Contact forces on a line: energy bounds for ABCD with masses 1 : 6 : 1 : 2

Particles on a continuous line, at zero total momentum, have H = Σpᵢ²/2mᵢ − Σgᵢⱼ δ(xᵢ − xⱼ), with ħ = 1, masses m_A = 1, m_B = 6, m_C = 1 and m_D = 2, and couplings g_AB = 3, g_AC = 2, g_AD = 2, g_BC = 2, g_BD = 2 and g_CD = 2. Bound the bottom E of the spectrum of ABCD, and test its stability.

Bounds given as decimals are rounded outwards (lower ones down, upper ones up), and decimal values of ε down. Percentages come from the printed numbers.

Pairs. If the kinetic energy is shared out as Σaᵢⱼpᵢⱼ², with pᵢⱼ conjugate to xᵢ − xⱼ, each attractive pair contributes at least −g²/4a. With μ the reduced mass, the naive a = 1/(6μ) drops the pairs' overall motion, and Hall and Post's a = (mᵢ + mⱼ)/(2μΣm) does not. Their optimized version also mixes spectators' momenta into each pᵢⱼ (particles are numbered alphabetically). Percentages are gaps to the best upper bound, relative to its size.
The attractive pairs AB, AC, AD, BC, BD and CD get a = (7/36, 1/3, 1/4, 7/36, 1/9, 1/4) and E ≥ −81/7 − 3 − 4 − 36/7 − 9 − 4 = −257/7 (86%), or a = (49/120, 1/5, 9/40, 49/120, 4/15, 9/40) and E ≥ −270/49 − 5 − 40/9 − 120/49 − 15/4 − 40/9 ≥ −25.60 (29%). With p₁₂ = (p₁ − p₂)/2 − (17/64)p₃ − (9/32)p₄, p₁₃ = (p₁ − p₃)/2 + (4/57)p₂ + (1/19)p₄, p₁₄ = (p₁ − p₄)/2 − (2/21)p₂ − (3/28)p₃, p₂₃ = (p₂ − p₃)/2 + (5/16)p₁ + (3/10)p₄, p₂₄ = (p₂ − p₄)/2 + (5/24)p₁ + (1/6)p₃ and p₃₄ = (p₃ − p₄)/2 − (5/32)p₁ − (1/6)p₂, the shares can be a = (0.38663, 0.33566, 0.29917, 0.28594, 0.21860, 0.32105), rounded down, and E ≥ −23.33 (18%).

Orderings. Cut space into the orderings of the particles, and split each contact's g into shares y and y′ for the two orderings that meet there. In one ordering, give the particles numbers u that step up by y from left to right. Completing the squares |∂ᵢΨ + 2mᵢuᵢΨ|², with Σmu shifted to 0, absorbs those shares and leaves the energy ε = −2[Σmu² − (Σmu)²/Σm], so E ≥ min ε. One choice is y = g/2. Another is Barta's, 2mᵢuᵢ = −∂ᵢ ln ψ for ψ = exp(−Σκᵢⱼ|xᵢ − xⱼ|) with κ = μg, and then ε is ψ's local energy. Mirror images are counted together.
Here κ = 18/7 (AB), 1 (AC), 4/3 (AD), 12/7 (BC), 3 (BD) and 4/3 (CD).
ordering | ε for y = g/2 | 2mu from ψ | its ε
ABCD | −401/20 | −103/21, −15/7, 29/21, 17/3 | −21.40
ABDC | −61/4 | −103/21, −15/7, 3, 85/21 | −22.86
ACBD | −69/5 | −103/21, −43/21, 9/7, 17/3 | −22.30
ACDB | −101/5 | −103/21, −43/21, −1/3, 51/7 | −18.58
ADBC | −61/5 | −103/21, −3, 27/7, 85/21 | −23.71
ADCB | −116/5 | −103/21, −3, 13/21, 51/7 | −18.90
BACD | −209/5 | −51/7, 5/21, 29/21, 17/3 | −13.44
BADC | −34 | −51/7, 5/21, 3, 85/21 | −14.90
BCAD | −149/5 | −51/7, −13/21, 47/21, 17/3 | −15.15
BDAC | −101/5 | −51/7, 1/3, 61/21, 85/21 | −16.87
CABD | −101/5 | −85/21, −61/21, 9/7, 17/3 | −20.58
CBAD | −509/20 | −85/21, −27/7, 47/21, 17/3 | −19.97
Halving is limited by BACD, where u = (0, 3/2, 5/2, 7/2) and E ≥ −2[33 − 11²/10] = −209/5 (111%). Barta's choice is limited by ADBC, and gives E ≥ −23.71 (20%).

Best shares. Maximizing min ε, with y + y′ ≥ g at each contact, is a convex problem, whose solution is rounded here. The last column compares its multipliers with the orderings' probabilities in the best one-term trial state, each rounded so that they add up to 1.
ordering | y | ε | probability
ABCD | 1.959, 0.908, 0.799 | −19.87 | 0.090 / 0.087
ABDC | 1.947, 0.972, 1.201 | −19.87 | 0.135 / 0.127
ACBD | 1.365, 1.092, 1.191 | −19.87 | 0.098 / 0.092
ACDB | 1.311, 0.987, 0.809 | −19.88 | 0.065 / 0.069
ADBC | 1.548, 1.028, 1.475 | −19.86 | 0.127 / 0.116
ADCB | 1.523, 1.013, 0.525 | −19.88 | 0.057 / 0.059
BACD | 1.041, 0.626, 0.76 | −19.85 | 0.043 / 0.051
BADC | 1.053, 0.631, 1.24 | −19.88 | 0.066 / 0.075
BCAD | 0.514, 1.374, 0.477 | −19.86 | 0.041 / 0.047
BDAC | 0.821, 1.369, 0.689 | −19.86 | 0.072 / 0.079
CABD | 0.635, 1.574, 1.179 | −19.87 | 0.111 / 0.106
CBAD | 1.486, 1.426, 0.452 | −19.86 | 0.095 / 0.092
So E ≥ −19.88, and with six decimals in y, E ≥ −19.863 (0.38%, 0.1 s).

Upper bounds. The state exp(−Σ c × gap between neighbours) is continuous if each rate c depends only on the two groups that the gap separates, and an ordering then has weight Π1/c, as does its mirror image.
Barta's ψ has c = 103/21 (A|BCD), 51/7 (B|ACD), 85/21 (C|ABD), 17/3 (D|ABC), 148/21 (AB|CD), 146/21 (AC|BD) and 166/21 (AD|BC), and the weighted mean of its unrounded ε gives E ≤ −19.65. Rates (4.6, 7.8, 4, 5.8, 7.3, 6.9, 8) give −19.735, and a sum of six such terms gives −19.787 (7.4 s).

Result. The same method bounds the fragments, whose energies are the break-up thresholds. For the whole cluster, −19.863 ≤ E ≤ −19.787. The thresholds obey E(ABD) ≥ −10.756, E(ABC) ≥ −8.459, E(BCD) ≥ −7.992 and E(CD) + E(AB) ≥ −5.191, and the rest are no lower than the last, so ABCD is stable by at least 9.0.